# Second-order perturbation theory made rigorous with dressed annihilators: two empty orbitals and two lone pairs of MgF⁻ at 1.75 Å

MgF⁻, with its nuclei 1.75 Å apart along z. We keep 4 electrons in 4 localized RHF/cc-pVDZ orbitals, and freeze the other 18. Filled in the mean field: 1 = px(F), 2 = s(Mg). Empty: 3 = px(Mg), 4 = py(Mg).

H = Σ h_pq E_pq + ½ Σ (pq|rs) (E_pq E_rs − δ_qr E_ps), where E_pq = a†_p↑ a_q↑ + a†_p↓ a_q↓. It is defined by these rounded integrals, in units of 5 millihartree, with h_pq = h_qp and (pq|rs) = (qp|rs) = (rs|pq). Any others are zero.
h11 = −309, h22 = −133, h33 = −120, h44 = −122, h13 = 20
(11|11) = 166, (11|22) = 37, (11|33) = 49, (11|44) = 47, (22|22) = 52, (22|33) = 47, (22|44) = 47, (33|33) = 51, (33|44) = 45, (44|44) = 51
(13|13) = 5, (23|23) = 10, (24|24) = 10, (34|34) = 3
(11|13) = −21, (22|13) = 1
(12|23) = 1

Proved bounds are rounded outwards, and the gaps between them come from the printed numbers. Means, estimates and other approximate numbers below are rounded one at a time, so a list of them can miss its exact total in the last digit, and one that shows as zero may just be small.

The aim is to bound the lowest energy E of 4 electrons from below. The plan, which follows Hastings, is to square operators that annihilate the ground state to first order in the repulsion. Write E12 for E_pq with p = 1 and q = 2, n1 = E11, T12 = E12 + E21, a1 = a_1↑ and |A|² = A†A.

## Normal order about the mean field

The mean-field determinant Φ = |2200⟩ has the energy −518, which is worked out below. Let i and j run over its filled orbitals and a and b over its empty ones, and count holes and excited electrons by x1 = 2 − n1, x2 = 2 − n2, x3 = n3 and x4 = n4. Then
H = −518 + F + V + V† + W,
where V = ½ Σ (ia|jb) E_ai E_bj excites two electrons:
V = 2.5 E31² + 5 E32² + 5 E42²
W is the rest of the repulsion, written with operators X_pq (p ≤ q) that give zero on Φ: the de-excitations E_ia, the T_ij and T_ab, and δn_p, which is n_p less its value in Φ. It is Σ (pq|rs) X_pq† X_rs, with a factor ½ on each term in which neither X is a de-excitation. That leaves a one-electron operator F. It is the Fock operator, measured from Φ,
69 x1 + 7 x2 + 57 x3 + 56 x4
less the self-repulsion that W gives to a single hole or excited electron, which is ½ Σ_k (ik|kj) or ½ Σ_c (ac|cb), summed over the orbitals on its own side:
F = −14 x1 − 19 x2 + 30 x3 + 29 x4

## A trial state

H is small enough to diagonalize numerically, so we use the ground state and its energy to choose a short trial state, allowing up to seven configurations and 26 determinants in all. For an upper bound, mix these configurations, where |2200⟩ means a†_1↑ a†_1↓ a†_2↑ a†_2↓ acting on the vacuum, and so on:
φ1 = |2200⟩
φ2 = |2002⟩
φ3 = |2020⟩
The determinant |2200⟩ has the energy −2·309 − 2·133 + 166 + 52 + 4·37 = −518. By the Slater–Condon rules, the lower triangle of ⟨φi|H + 518|φj⟩ is
φ1: 0
φ2: 10, 61
φ3: 10, 3, 63
Take ψ = 20 φ1 − 3 φ2 − 3 φ3. Then ⟨ψ|H + 518|ψ⟩ = −1230 and ⟨ψ|ψ⟩ = 418, so E ≤ −518 − 1230/418 ≤ −520.94.

For comparison, second-order perturbation theory lowers the energy by Σ (ia|jb)(2 (ia|jb) − (ib|ja))/(ε_a + ε_b − ε_i − ε_j). With the diagonal of the Fock matrix as ε, and one term for each set of orbitals, that is 25/252 + 100/128 + 100/126 ≈ 1.67. It is an estimate, and not a bound in either direction.

## Dropping the rest of the repulsion

W gives zero on Φ, so dropping it costs nothing at first order. But it has to be nonnegative, and the factor ½, or the rounding of the integrals, can spoil that. Here δn1² has the coefficient 83, |E13|² has 5 and each of their cross terms −21, whose square is more than the product. Add a little of some |X|², and pay for that out of F, using |E_ia|² ≤ x_i + x_a, δn_p² ≤ 2 x_p, and T_pq² ≤ 2 x_p + 2 x_q for two filled or two empty orbitals. Where W has some to spare, it can give to F instead, because an integer q has q² ≥ ±q. We tune these amounts numerically for the best bound, together with the weights of the squares in the next section.

Since the δn add up to zero, δn4 can be eliminated, and an exact Cholesky factorization of the coefficients then shows that
W + 0.2 T12² + 4|E13|² − 2.1 δn3² − 2.4 δn4² ≥ 0.
The terms after W are at most 4.4 x1 + 0.4 x2 + 1.9 x3 − 2.4 x4, which comes out of F.

## Dressing the annihilators

To first order the ground state is (1 − ½ Σ t_iajb E_ai E_bj) Φ, for some amplitudes t. To that order it is annihilated by a_a + θ_a and by a_i† + θ_i, where
θ_a = Σ t_iajb a_i E_bj (summed over i, j, b) and θ_i = −Σ t_iajb a_a† E_bj (summed over a, j, b).
Square each of these with a weight w_p, and add its partner w_p |θ_p†|², and the same for spin down. The squares contain w_p x_p, which comes out of F. Their cross terms add up to exactly V + V† if
t_iajb = (ia|jb)/(w_i + w_a + w_j + w_b).
What remains is the anticommutator w_p (θ†θ + θθ†), in which the partner has cancelled the terms with six fermion operators. To bound it, expand θ = Σ c_m m, where each m is a different product of three operators that create holes or excited electrons. Each m†m + mm† is at most 1. If m and m′ have no factor in common, m† anticommutes with m′. If they share one or two factors, their cross terms are at most ½ |c c′| or |c c′| times the number of holes and excited electrons in the spin orbitals that they don't share.

The constants add up to the second-order formula with w_a in place of ε_a and −w_i in place of ε_i, so the weights should be as large as F allows. Its coefficients of x, after paying for W, are (−18.4, −19.4, 28.1, 31.4). There are as many holes as excited electrons, so a chemical potential can move any amount from one side to the other. Only the sums w_i + w_a matter, and the tightest limit is about w2 + w3 ≤ 8.7. It can be worth exceeding a limit, but then the leftover one-electron operator goes negative, and that is paid for below. To avoid that, some must also be kept back for the cross terms, and a term b T_pq between two filled or two empty orbitals needs the amounts kept back from them to have a product of about b² or more. We alternate between tuning and adjusting what is kept back for the cross terms, and stop after three adjustments. Tuning the weights numerically, together with the changes to W, gives
w1 = 4.3, w2 = 3.3, w3 = 3.3, w4 = 6.5
The second-order formula then gives 25/15.2 + 100/13.2 + 100/19.6 ≈ 14.32.
That is about 4.9 times what the trial state gains, and the largest amplitude is about 0.76. These weights are too small for this construction to do well alone.

## Dressing the de-excitations too

The squares would vanish on the ground state, to first order, if their amplitudes were right. But moving the pair from 2 to 3 has t ≈ 0.76, against 0.15 in ψ, because its denominator is too small. The dropped W contains (ia|ia) |E_ia|², which repels the state in which both electrons have moved from i to a. So keep a part k |E_ia|² back from W, and dress it as well. Between the occupations (2, 0) and (0, 2) of i and a, |E_ia|² + t (E_ai² + E_ia²) + 2t² is at least the square 2 (t, 1)ᵀ(t, 1), and elsewhere it is nonnegative. That adds 2k to the denominator D = 2 w_i + 2 w_a of this one amplitude. If all of K = (ia|ia) could be kept, the gain would be K²/D − K²/(D + 2K).

| i → a | K | D | estimated gain |
| --- | --- | --- | --- |
| 1 → 3 | 5 | 15.2 | 0.65 |
| 2 → 3 | 10 | 13.2 | 4.56 |
| 2 → 4 | 10 | 19.6 | 2.58 |

But the more is kept, the more it costs to keep the rest of W nonnegative. In this step we consider only the de-excitations whose estimated gains are over 8% of the largest, and at most the first four of those. Try it for 1 → 3, 2 → 3 and 2 → 4. Tuning everything again keeps little or nothing for 1 → 3, so leave that one out and tune once more. That gives k = 7.9 for 2 → 3 and k = 9.9 for 2 → 4.

Since the δn add up to zero, δn4 can be eliminated, and an exact Cholesky factorization of the coefficients then shows that
W − 7.9|E23|² − 9.9|E24|² + 0.5 T12² + 4.3|E13|² − 3.3 δn1² − 1.8 δn3² − 1.9 δn4² ≥ 0.
Apart from those kept back, the terms after W are at most 2 x1 + x2 + 2.5 x3 − 1.9 x4, which comes out of F.

The weights from the same tuning are
w1 = 7.4, w2 = 3.4, w3 = 3.4, w4 = 6.8
for which the second-order formula gives 25/21.6 + 100/29.4 + 100/40.2 ≈ 7.05.
With Σ for the sum over the two spins, and rounding up,
θ1 = −(5/21.6) a3†E31
7.4 Σ (θ1†θ1 + θ1θ1†) ≤ 0.8
θ2 = −(10/29.4) a3†E32 − (10/40.2) a4†E42
3.4 Σ (θ2†θ2 + θ2θ2†) ≤ 1.21 + 0.29 x3 + 0.29 x4
θ3 = (5/21.6) a1E31 + (10/29.4) a2E32
3.4 Σ (θ3†θ3 + θ3θ3†) ≤ 1.16 + 0.27 x1 + 0.27 x2
θ4 = (10/40.2) a2E42
6.8 Σ (θ4†θ4 + θ4θ4†) ≤ 0.85
7.9 (|E23|² + (10/29.4)(E32² + E23²)) ≥ −1.83
9.9 (|E24|² + (10/40.2)(E42² + E24²)) ≥ −1.23

Subtracting all this leaves the one-electron operator
−23.67 x1 − 23.67 x2 + 23.81 x3 + 23.81 x4
It is zero in Φ. Filling the lowest eigenvectors of its matrix, with their eigenvalues bounded in exact arithmetic, shows that it is never below 0. Hence
E ≥ −518 − 0.8 − 1.21 − 1.16 − 0.85 − 1.83 − 1.23 = −525.08

The lower bound is at most 4.14 below the upper bound. Evaluating each nonnegative part in ψ shows where that slack lies.

| part | slack |
| --- | --- |
| the squares of the dressed operators | 1.79 |
| their partners | 0.09 |
| the bounds on the anticommutators | 0.14 |
| the dressed E23 | 0.63 |
| the dressed E24 | 0.24 |
| the dropped W, and the bounds on the terms added to it | 1.24 |
| the leftover one-electron operator | 0.01 |

## Result

So −525.08 ≤ E ≤ −520.94 is proved for this Hamiltonian. The window is 4.14 wide (about 21 millihartree), against the 2.94 by which the upper bound lies below the mean-field determinant. Diagonalizing in floating point gives E ≈ −521.03, which isn't part of the proof.

# The same method for two empty orbitals and two lone pairs of MgF⁻ at 2.25 Å

MgF⁻, with its nuclei 2.25 Å apart along z. We keep 4 electrons in 4 localized RHF/cc-pVDZ orbitals, and freeze the other 18. Filled in the mean field: 1 = px(F), 2 = s(Mg). Empty: 3 = px(Mg), 4 = py(Mg).

H = Σ h_pq E_pq + ½ Σ (pq|rs) (E_pq E_rs − δ_qr E_ps), where E_pq = a†_p↑ a_q↑ + a†_p↓ a_q↓. It is defined by these rounded integrals, in units of 5 millihartree, with h_pq = h_qp and (pq|rs) = (qp|rs) = (rs|pq). Any others are zero.
h11 = −289, h22 = −131, h33 = −114, h44 = −115, h13 = 16
(11|11) = 168, (11|22) = 34, (11|33) = 41, (11|44) = 40, (22|22) = 53, (22|33) = 48, (22|44) = 48, (33|33) = 51, (33|44) = 45, (44|44) = 51
(13|13) = 3, (23|23) = 10, (24|24) = 10, (34|34) = 3
(11|13) = −18, (22|13) = 1, (33|13) = 1
(12|23) = 1

The aim is to bound the lowest energy E of 4 electrons from below.

## Normal order about the mean field

The mean-field determinant Φ = |2200⟩ has the energy −483, which is worked out below. Let i and j run over its filled orbitals and a and b over its empty ones, and count holes and excited electrons by x1 = 2 − n1, x2 = 2 − n2, x3 = n3 and x4 = n4. Then
H = −483 + F + V + V† + W,
where V = ½ Σ (ia|jb) E_ai E_bj excites two electrons:
V = 1.5 E31² + 5 E32² + 5 E42²
W is the rest of the repulsion, written with operators X_pq (p ≤ q) that give zero on Φ: the de-excitations E_ia, the T_ij and T_ab, and δn_p, which is n_p less its value in Φ. That leaves a one-electron operator F. It is the Fock operator, measured from Φ,
53 x1 + 10 x2 + 51 x3 + 51 x4 − T13
less the self-repulsion that W gives to a single hole or excited electron, which is ½ Σ_k (ik|kj) or ½ Σ_c (ac|cb), summed over the orbitals on its own side:
F = −31 x1 − 16.5 x2 + 24 x3 + 24 x4 − T13

## A trial state

H is small enough to diagonalize numerically, so we use the ground state and its energy to choose a short trial state, allowing up to seven configurations and 26 determinants in all. For an upper bound, mix these configurations, where |2200⟩ means a†_1↑ a†_1↓ a†_2↑ a†_2↓ acting on the vacuum, and so on:
φ1 = |2200⟩
φ2 = |2002⟩
φ3 = |2020⟩
The determinant |2200⟩ has the energy −2·289 − 2·131 + 168 + 53 + 4·34 = −483. By the Slater–Condon rules, the lower triangle of ⟨φi|H + 483|φj⟩ is
φ1: 0
φ2: 10, 54
φ3: 10, 3, 54
Take ψ = 50 φ1 − 8 φ2 − 8 φ3. Then ⟨ψ|H + 483|ψ⟩ = −8704 and ⟨ψ|ψ⟩ = 2628, so E ≤ −483 − 8704/2628 ≤ −486.31.

For comparison, second-order perturbation theory lowers the energy by Σ (ia|jb)(2 (ia|jb) − (ib|ja))/(ε_a + ε_b − ε_i − ε_j). With the diagonal of the Fock matrix as ε, and one term for each set of orbitals, that is 9/208 + 100/122 + 100/122 ≈ 1.68.

## Dropping the rest of the repulsion

W gives zero on Φ, so dropping it costs nothing at first order. But it has to be nonnegative, and the factor ½, or the rounding of the integrals, can spoil that. Here δn1² has the coefficient 84, |E13|² has 3 and each of their cross terms −18, whose square is more than the product. Add a little of some |X|², and pay for that out of F, using |E_ia|² ≤ x_i + x_a, δn_p² ≤ 2 x_p, and T_pq² ≤ 2 x_p + 2 x_q for two filled or two empty orbitals. Where W has some to spare, it can give to F instead, because an integer q has q² ≥ ±q.

Since the δn add up to zero, δn4 can be eliminated, and an exact Cholesky factorization of the coefficients then shows that
W + 0.2 T12² + 5.6|E13|² − 20 δn1² − 1.2 δn3² − 2.4 δn4² ≥ 0.
The terms after W are at most −14 x1 + 0.4 x2 + 4.4 x3 − 2.4 x4, which comes out of F.

## Dressing the annihilators

The constants add up to the second-order formula with w_a in place of ε_a and −w_i in place of ε_i, so the weights should be as large as F allows. Its coefficients of x, after paying for W, are (−17, −16.9, 19.6, 26.4). Only the sums w_i + w_a matter, and the tightest limit is about w1 + w3 ≤ 2.6. It can be worth exceeding a limit, but then the leftover one-electron operator goes negative, and that is paid for below. Tuning the weights numerically, together with the changes to W, gives
w1 = 1.3, w2 = 4.6, w3 = 1.3, w4 = 4.3
The second-order formula then gives 9/5.2 + 100/11.8 + 100/17.8 ≈ 15.82.
That is about 4.8 times what the trial state gains, and the largest amplitude is about 0.85. These weights are too small for this construction to do well alone.

## Dressing the de-excitations too

The squares would vanish on the ground state, to first order, if their amplitudes were right. But moving the pair from 2 to 3 has t ≈ 0.85, against 0.16 in ψ, because its denominator is too small. So keep a part k |E_ia|² back from W, and dress it as well.

| i → a | K | D | estimated gain |
| --- | --- | --- | --- |
| 1 → 3 | 3 | 5.2 | 0.93 |
| 2 → 3 | 10 | 11.8 | 5.33 |
| 2 → 4 | 10 | 17.8 | 2.97 |

Try it for 1 → 3, 2 → 3 and 2 → 4. Tuning everything again keeps little or nothing for 1 → 3, so leave that one out and tune once more. That gives k = 8 for 2 → 3 and k = 9.9 for 2 → 4.

Since the δn add up to zero, δn4 can be eliminated, and an exact Cholesky factorization of the coefficients then shows that
W − 8|E23|² − 9.9|E24|² + 0.6 T12² + 6.4|E13|² − 26 δn1² − 0.9 δn2² ≥ 0.
Apart from those kept back, the terms after W are at most −18.4 x1 + 0.3 x2 + 6.4 x3, which comes out of F.

The weights from the same tuning are
w1 = 3, w2 = 0.5, w3 = 0.5, w4 = 6.4
for which the second-order formula gives 9/7 + 100/18 + 100/33.6 ≈ 9.82.
With Σ for the sum over the two spins, and rounding up,
θ1 = −(3/7) a3†E31
3 Σ (θ1†θ1 + θ1θ1†) ≤ 1.11
θ2 = −(10/18) a3†E32 − (10/33.6) a4†E42
0.5 Σ (θ2†θ2 + θ2θ2†) ≤ 0.4 + 0.09 x3 + 0.09 x4
θ3 = (3/7) a1E31 + (10/18) a2E32
0.5 Σ (θ3†θ3 + θ3θ3†) ≤ 0.5 + 0.12 x1 + 0.12 x2
θ4 = (10/33.6) a2E42
6.4 Σ (θ4†θ4 + θ4θ4†) ≤ 1.14
8 (|E23|² + (10/18)(E32² + E23²)) ≥ −4.94
9.9 (|E24|² + (10/33.6)(E42² + E24²)) ≥ −1.76

Subtracting all this leaves the one-electron operator
−15.72 x1 − 17.42 x2 + 17.01 x3 + 17.51 x4 − T13
It is zero in Φ. Filling the lowest eigenvectors of its matrix, with their eigenvalues bounded in exact arithmetic, shows that it is never below −1.09. Hence
E ≥ −483 − 1.11 − 0.4 − 0.5 − 1.14 − 4.94 − 1.76 − 1.09 = −493.94

The lower bound is at most 7.63 below the upper bound.

| part | slack |
| --- | --- |
| the squares of the dressed operators | 1.80 |
| their partners | 0.05 |
| the bounds on the anticommutators | 0.11 |
| the dressed E23 | 2.62 |
| the dressed E24 | 0.45 |
| the dropped W, and the bounds on the terms added to it | 1.51 |
| the leftover one-electron operator | 1.07 |
| rounding of the total and of the rows above | 0.02 |

## Result

So −493.94 ≤ E ≤ −486.31 is proved for this Hamiltonian. The window is 7.63 wide (about 38 millihartree), against the 3.31 by which the upper bound lies below the mean-field determinant. Diagonalizing in floating point gives E ≈ −486.38, which isn't part of the proof.

# The same method for two empty orbitals and two lone pairs of MgF⁻ at 3.45 Å

MgF⁻, with its nuclei 3.45 Å apart along z. We keep 4 electrons in 4 localized RHF/cc-pVDZ orbitals, and freeze the other 18. Filled in the mean field: 1 = px(F), 2 = s(Mg). Empty: 3 = px(Mg), 4 = py(Mg).

H = Σ h_pq E_pq + ½ Σ (pq|rs) (E_pq E_rs − δ_qr E_ps), where E_pq = a†_p↑ a_q↑ + a†_p↓ a_q↓. It is defined by these rounded integrals, in units of 5 millihartree, with h_pq = h_qp and (pq|rs) = (qp|rs) = (rs|pq). Any others are zero.
h11 = −255, h22 = −130, h33 = −104, h44 = −104, h13 = 8
(11|11) = 171, (11|22) = 27, (11|33) = 29, (11|44) = 29, (22|22) = 55, (22|33) = 50, (22|44) = 50, (33|33) = 51, (33|44) = 45, (44|44) = 51
(13|13) = 1, (23|23) = 11, (24|24) = 11, (34|34) = 3
(11|13) = −9, (22|13) = 1, (33|13) = 1, (44|13) = 1

The aim is to bound the lowest energy E of 4 electrons from below.

## Normal order about the mean field

The mean-field determinant Φ = |2200⟩ has the energy −436, which is worked out below. Let i and j run over its filled orbitals and a and b over its empty ones, and count holes and excited electrons by x1 = 2 − n1, x2 = 2 − n2, x3 = n3 and x4 = n4. Then
H = −436 + F + V + V† + W,
where V = ½ Σ (ia|jb) E_ai E_bj excites two electrons:
V = 0.5 E31² + 5.5 E32² + 5.5 E42²
W is the rest of the repulsion, written with operators X_pq (p ≤ q) that give zero on Φ: the de-excitations E_ia, the T_ij and T_ab, and δn_p, which is n_p less its value in Φ. That leaves a one-electron operator F. It is the Fock operator, measured from Φ,
30 x1 + 21 x2 + 42 x3 + 43 x4 + T13
less the self-repulsion that W gives to a single hole or excited electron, which is ½ Σ_k (ik|kj) or ½ Σ_c (ac|cb), summed over the orbitals on its own side:
F = −55.5 x1 − 6.5 x2 + 15 x3 + 16 x4 + T13

## A trial state

H is small enough to diagonalize numerically, so we use the ground state and its energy to choose a short trial state, allowing up to seven configurations and 26 determinants in all. For an upper bound, mix these configurations, where |2200⟩ means a†_1↑ a†_1↓ a†_2↑ a†_2↓ acting on the vacuum, and so on:
φ1 = |2200⟩
φ2 = |2020⟩
φ3 = |2002⟩
The determinant |2200⟩ has the energy −2·255 − 2·130 + 171 + 55 + 4·27 = −436. By the Slater–Condon rules, the lower triangle of ⟨φi|H + 436|φj⟩ is
φ1: 0
φ2: 11, 54
φ3: 11, 3, 56
Take ψ = 50 φ1 − 9 φ2 − 9 φ3. Then ⟨ψ|H + 436|ψ⟩ = −10404 and ⟨ψ|ψ⟩ = 2662, so E ≤ −436 − 10404/2662 ≤ −439.90.

For comparison, second-order perturbation theory lowers the energy by Σ (ia|jb)(2 (ia|jb) − (ib|ja))/(ε_a + ε_b − ε_i − ε_j). With the diagonal of the Fock matrix as ε, and one term for each set of orbitals, that is 1/144 + 121/126 + 121/128 ≈ 1.91.

## Dropping the rest of the repulsion

W gives zero on Φ, so dropping it costs nothing at first order. But it has to be nonnegative, and the factor ½, or the rounding of the integrals, can spoil that. Add a little of some |X|², and pay for that out of F, using |E_ia|² ≤ x_i + x_a, δn_p² ≤ 2 x_p, and T_pq² ≤ 2 x_p + 2 x_q for two filled or two empty orbitals. Where W has some to spare, it can give to F instead, because an integer q has q² ≥ ±q.

Since the δn add up to zero, δn4 can be eliminated, and an exact Cholesky factorization of the coefficients then shows that
W + 3.3|E13|² − 50 δn1² − 1.3 δn3² − 0.4 δn4² ≥ 0.
The terms after W are at most −46.7 x1 + 2 x3 − 0.4 x4, which comes out of F.

## Dressing the annihilators

The constants add up to the second-order formula with w_a in place of ε_a and −w_i in place of ε_i, so the weights should be as large as F allows. Its coefficients of x, after paying for W, are (−8.8, −6.5, 13, 16.4). Only the sums w_i + w_a matter, and the tightest limit is about w1 + w3 ≤ 4.2. It can be worth exceeding a limit, but then the leftover one-electron operator goes negative, and that is paid for below. Tuning the weights numerically, together with the changes to W, gives
w1 = 0.5, w2 = 6.2, w3 = 0.5, w4 = 2.9
The second-order formula then gives 1/2 + 121/13.4 + 121/18.2 ≈ 16.18.
That is about 4.1 times what the trial state gains, and the largest amplitude is about 0.82. These weights are too small for this construction to do well alone.

## Dressing the de-excitations too

The squares would vanish on the ground state, to first order, if their amplitudes were right. But moving the pair from 2 to 3 has t ≈ 0.82, against 0.18 in ψ, because its denominator is too small. So keep a part k |E_ia|² back from W, and dress it as well.

| i → a | K | D | estimated gain |
| --- | --- | --- | --- |
| 1 → 3 | 1 | 2 | 0.25 |
| 2 → 3 | 11 | 13.4 | 5.61 |
| 2 → 4 | 11 | 18.2 | 3.64 |

Try it for 2 → 3 and 2 → 4. Tuning everything again gives k = 10.9 for 2 → 3 and k = 10.9 for 2 → 4.

Since the δn add up to zero, δn4 can be eliminated, and an exact Cholesky factorization of the coefficients then shows that
W − 10.9|E23|² − 10.9|E24|² + 3.8|E13|² − 54 δn1² − 1.1 δn3² − 0.2 δn4² ≥ 0.
Apart from those kept back, the terms after W are at most −50.2 x1 + 2.7 x3 − 0.2 x4, which comes out of F.

The weights from the same tuning are
w1 = 1.1, w2 = 4.3, w3 = 1.1, w4 = 4.8
for which the second-order formula gives 1/4.4 + 121/32.6 + 121/40 ≈ 6.96.
With Σ for the sum over the two spins, and rounding up,
θ1 = −(1/4.4) a3†E31
1.1 Σ (θ1†θ1 + θ1θ1†) ≤ 0.12
θ2 = −(11/32.6) a3†E32 − (11/40) a4†E42
4.3 Σ (θ2†θ2 + θ2θ2†) ≤ 1.63 + 0.4 x3 + 0.4 x4
θ3 = (1/4.4) a1E31 + (11/32.6) a2E32
1.1 Σ (θ3†θ3 + θ3θ3†) ≤ 0.37 + 0.09 x1 + 0.09 x2
θ4 = (11/40) a2E42
4.8 Σ (θ4†θ4 + θ4θ4†) ≤ 0.73
10.9 (|E23|² + (11/32.6)(E32² + E23²)) ≥ −2.49
10.9 (|E24|² + (11/40)(E42² + E24²)) ≥ −1.65

Subtracting all this leaves the one-electron operator
−6.49 x1 − 10.89 x2 + 10.8 x3 + 11 x4 + T13
It is zero in Φ. Filling the lowest eigenvectors of its matrix, with their eigenvalues bounded in exact arithmetic, shows that it is never below −0.45. Hence
E ≥ −436 − 0.12 − 1.63 − 0.37 − 0.73 − 2.49 − 1.65 − 0.45 = −443.44

The lower bound is at most 3.54 below the upper bound.

| part | slack |
| --- | --- |
| the squares of the dressed operators | 0.63 |
| their partners | 0.13 |
| the bounds on the anticommutators | 0.11 |
| the dressed E23 | 0.67 |
| the dressed E24 | 0.29 |
| the dropped W, and the bounds on the terms added to it | 1.26 |
| the leftover one-electron operator | 0.45 |

## Result

So −443.44 ≤ E ≤ −439.90 is proved for this Hamiltonian. The window is 3.54 wide (about 18 millihartree), against the 3.9 by which the upper bound lies below the mean-field determinant. Diagonalizing in floating point gives E ≈ −439.95, which isn't part of the proof.